9 particles with the Riesz repulsion 1/r² in a periodic 3D cell

9 identical classical particles lie in a periodic cell of volume 9, which is a right prism over a 60° rhombus, with c/a = √(8/3). They and their images interact by v(r) = 1/r², in a uniform neutralizing background. Enclose e₀, the least value of the energy per particle e.

Bounds, including those on the frustration, are rounded outwards (lower ones down, upper ones up). Gaps come from the printed bounds.

The edges are 1.853, 1.853, 3.026, and the wave exp(2πik·x) with indices (n₁ n₂ n₃) has k² = q/82.419, where q = 32n₁² + 32n₂² + 9n₃² − 32n₁n₂. Take Ewald's split v = s + w with s = ∫ exp(−τr²) dτ over τ > π, and let a hat denote the Fourier transform. Then e = b + ½ Σ s(r) + ½ Σ m ŵ(k). The first sum is over a particle's partners and images, averaged over particles, and the second over k ≠ 0, with m = |Σ exp(2πik·x)|²/81. The constant is b = [−ŝ(0) − w(0)]/2 = −4.71239. Both sums are nonnegative, so e₀ ≥ −4.713.

A Bravais lattice fits if its reciprocal basis has integer indices with determinant ±9. The best found are:
basis | q | first three r (partners) | ½ Σ s | ½ Σ m ŵ | e, at most
(1 −1 0) (2 1 0) (1 0 3) | 96, 96, 113 | 1.009 (2), 1.122 (6), 1.264 (6) | 0.09862 | 0.08686 | −4.5269
(0 0 3) (1 2 1) (1 −1 1) | 81, 105, 105 | 1.07 (6), 1.183 (6), 1.595 (6) | 0.09876 | 0.09141 | −4.5222
(1 2 0) (1 −1 −1) (0 0 3) | 96, 105, 81 | 1.07 (8), 1.235 (2), 1.381 (4) | 0.1041 | 0.0955 | −4.5127
(1 2 0) (1 −1 0) (0 0 3) | 96, 96, 81 | 1.009 (2), 1.07 (6), 1.47 (12) | 0.11521 | 0.10376 | −4.4934
None of 304 numerical descents beats the first.

Following Delsarte and Yudin, move a function g(x) = Σ g_k cos(2πk·x)/9 from the first sum to the second. Both stay nonnegative if g lies below s summed over images and g_k ≥ −ŵ(k), and the bound rises by [g₀ − g(0)]/2. Linear programs find g, and Taylor bounds on boxes prove the inequality. Gaps are relative to the 0.185 between b and the upper bound. Unused waves have g_k = 0, so their ½ Σ m ŵ is dropped, which is listed for the best trial on the same scale. The relaxed (dual) optimum can give an unused wave an impossible m ≤ −0.002, and the first with k² < 5.5 is named.
q up to | waves | lower bound | gap | dropped | violated | seconds
9 | 2 | −4.691 | 89% | 47% | m(1 1 0) = −0.31 | 0.2
41 | 22 | −4.6247 | 53% | 47% | m(2 2 0) = −0.27 | 0.3
96 | 42 | −4.5982 | 39% | 15% | m(2 2 0) = −0.023 | 0.5
177 | 134 | −4.5340 | 3.8% | 0.23% | m(2 2 3) = −0.033 | 0.3
297 | 262 | −4.5310 | 2.2% | under 0.1% | m(2 2 6) = −0.087 | 0.7
393 | 390 | −4.5310 | 2.2% | under 0.1% | m(2 2 6) = −0.087 | 0.2
So −4.5310 ≤ e₀ ≤ −4.5269.

Some waves of the best certificate, with m averaged over those related by symmetry (uncertified; 0 means zero within the solvers' tolerance):
indices | number | q | k | ŵ | ŵ + g_k | m, relaxed | m, trial
(0 0 1) | 2 | 9 | 0.330 | 3.87 | 3.79 | 0 | 0
(1 1 0) | 6 | 32 | 0.623 | 0.597 | 0.474 | 0 | 0
(0 0 2) | 2 | 36 | 0.661 | 0.464 | 0.318 | 0 | 0
(1 1 1) | 12 | 41 | 0.705 | 0.343 | 0.241 | 0 | 0
(1 1 2) | 12 | 68 | 0.908 | 0.0788 | 0 | 0.021 | 0
(0 0 3) | 2 | 81 | 0.991 | 0.0411 | 0 | 0.25 | 0
(2 1 0) | 6 | 96 | 1.079 | 0.0199 | 0 | 0.38 | 1
(2 1 1) | 12 | 105 | 1.129 | 0.0130 | 0 | 0.25 | 0
(1 1 3) | 12 | 113 | 1.171 | 0.00895 | 0 | 0.32 | 0.50
(2 2 0) | 6 | 128 | 1.246 | 0.00450 | 0 | 0.047 | 0
(2 1 2) | 12 | 132 | 1.266 | 0.00376 | 0 | 0.27 | 0
(2 2 1) | 12 | 137 | 1.289 | 0.00300 | 0 | 0.035 | 0
(0 0 4) | 2 | 144 | 1.322 | 0.00219 | 0 | 0.032 | 0
Over all waves, and from unrounded values, the trial's ½ Σ (ŵ + g_k) m is under 1% of the gap, and its pairs' s − g is the rest.

The infinite fcc crystal has e = −4.53718. This cell provably frustrates it, by between 0.0061 and 0.011 per particle.